Closed-walk bounds for the Γ-matrix Kitaev model on a planar tiling (3.5.3.5; 3.5.4.5), K = (1, 1, 1)

Spins 3/2, each with five anticommuting Hermitian matrices Γ that square to 1, sit on an infinite planar tiling with the polygons (3.5.3.5; 3.5.4.5) around its vertices. Its 2D cell has ten sites (A1 to A8, B1, B2), and A3(1,0) is A3 shifted by (1,0) cells. Each cell's 20 bonds form three symmetry classes:
class 1, K₁ = 1: A1–A3(1,0), A1–A5, A2–A3, A2–A5(−1,0), A4–A6, A4–A8(0,−1), A6–A7(0,−1), A7–A8 (making squares)
class 2, K₂ = 1: A1–B1, A2–B1, A3–B2, A4–B2, A5–B2(1,1), A6–B1, A7–B2(1,1), A8–B1 (making four-arm stars)
class 3, K₃ = 1: A1–A6, A2–A8, A3–A4, A5–A7 (making dimers)
A site uses a different Γ for each of its bonds in H = Σ K ΓᵢΓⱼ. Bound the ground-state energy per site, e, without assuming a flux sector.

Bounds are rounded outwards (lower ones down, upper ones up), and any percentage after “over” down. Gaps come from the printed bounds.

Kitaev's mapping turns H into free Majorana fermions with conserved bond signs uᵢⱼ = −uⱼᵢ = ±1. For the best signs, e = −⟨|ε|⟩/2, averaged over the eigenvalues ε of Mᵢⱼ = iKuᵢⱼ. Row sums show |ε| ≤ 4. The moments μₙ = ⟨εⁿ⟩ count closed walks, and odd loops cancel against their reverses. Let w₁, w₂, w₃ be the mean product of iu around these loops, from −1 (π flux) to 1:
w₁: A1–A5–A2(1,0)–A3(1,0), two squares a cell
w₂: A1–A5–A7–A8–A2–B1, eight hexagons a cell
w₃: A2–A3–B2–A4–A6–B1, four hexagons a cell
With ΣK² = 4 at A1 and 4 at B1,
  μ₂ = 4
  μ₄ = 28 + (8/5)w₁
  μ₆ = 1148/5 + (144/5)w₁ + (48/5)w₂ + (24/5)w₃
  μ₈ = 2036 + (2016/5)w₁ + (1088/5)w₂ + (544/5)w₃ + 48v
where −1 ≤ v ≤ 1 averages the 30 further loops a cell that 8 steps can trace.

Cauchy–Schwarz gives e ≥ −√μ₂/2 ≥ −1.0000. An even polynomial that touches t = |ε| from above at 3/2 and 3 uses more:
  8019 + 6075t² − 432t⁴ + 16t⁶ − 13122t = (2t − 3)²(t − 3)²(99 + 36t + 4t²) ≥ 0.
Averaging gives 13122⟨|ε|⟩ ≤ 119483/5 − (1152/5)w₁ + (768/5)w₂ + (384/5)w₃, which is at most 121787/5, at w₁ = −1, w₂ = 1 and w₃ = 1. So e ≥ −121787/131220 > −0.9282.

For a trial sector, take u = 1 along each bond as listed, but −1 on A2–A5(−1,0), A1–B1 and A6–B1, repeated in every cell. Then w₁ = −1, w₂ = 1 and w₃ = 1, and this sector has μ₄ = 132/5 and μ₆ = 1076/5. Hölder's inequality gives e ≤ −√(μ₂³/μ₄)/2 ≤ −0.7784, and polynomials under |ε| of degree 8, 12 and 60 give −0.8788, −0.9030 and −0.9156. An uncertified band sum is −0.9156.

Any even polynomial above |ε| on [0, 4] bounds e from below once every loop is given its worst flux. A linear program picks one of each degree, and Sturm's theorem checks it. An entry keeps the bound of an earlier polynomial, of the same or a lower degree, where that is higher. The last two columns describe the uncertified optimum, and like the gap they use the loop relations.
degree | loop types | e ≥ | with loop relations | relative gap to −0.9156 | touches at t | w₁, w₂, w₃
2 | 0 | −1.0000 | −1.0000 | 9.2% | 2.0 | –
4 | 1 | −0.9602 | −0.9602 | 4.9% | 1.8, 4.0 | −1
6 | 3 | −0.9270 | −0.9270 | 1.2% | 1.3, 3.0 | −1, 1, 1
8 | 8 | −0.9243 | −0.9240 | 0.92% | 1.3, 2.9, 4.0 | −1, 1, 1
10 | 26 | −0.9222 | −0.9179 | 0.25% | 1.1, 2.1, 3.1 | −1, 1, 1
12 | 115 | −0.9222 | −0.9174 | 0.20% | 1.0, 2.0, 3.1, 4.0 | −1, 1, 1
14 | 491 | −0.9222 | −0.9163 | 0.076% | 0.9, 1.8, 2.5, 3.1 | −1, 1, 1
The 13360 loop relations at degree 14 are among the linear inequalities that follow when two loops' signs fix that of a third.

The best lower bound is the table's entry for degree 14 with loop relations, from a separate polynomial that isn't printed. So −0.9163 ≤ e ≤ −0.9156. At degree 14 with the loop relations, w₁ ≥ −0.93 would force e ≥ −0.9154, so over 96% of those squares have π flux; and w₂ ≤ 0.93 would force e ≥ −0.9155, so over 96% of those hexagons have zero flux; and w₃ ≤ 0.91 would force e ≥ −0.9154, so over 95% of those hexagons have zero flux.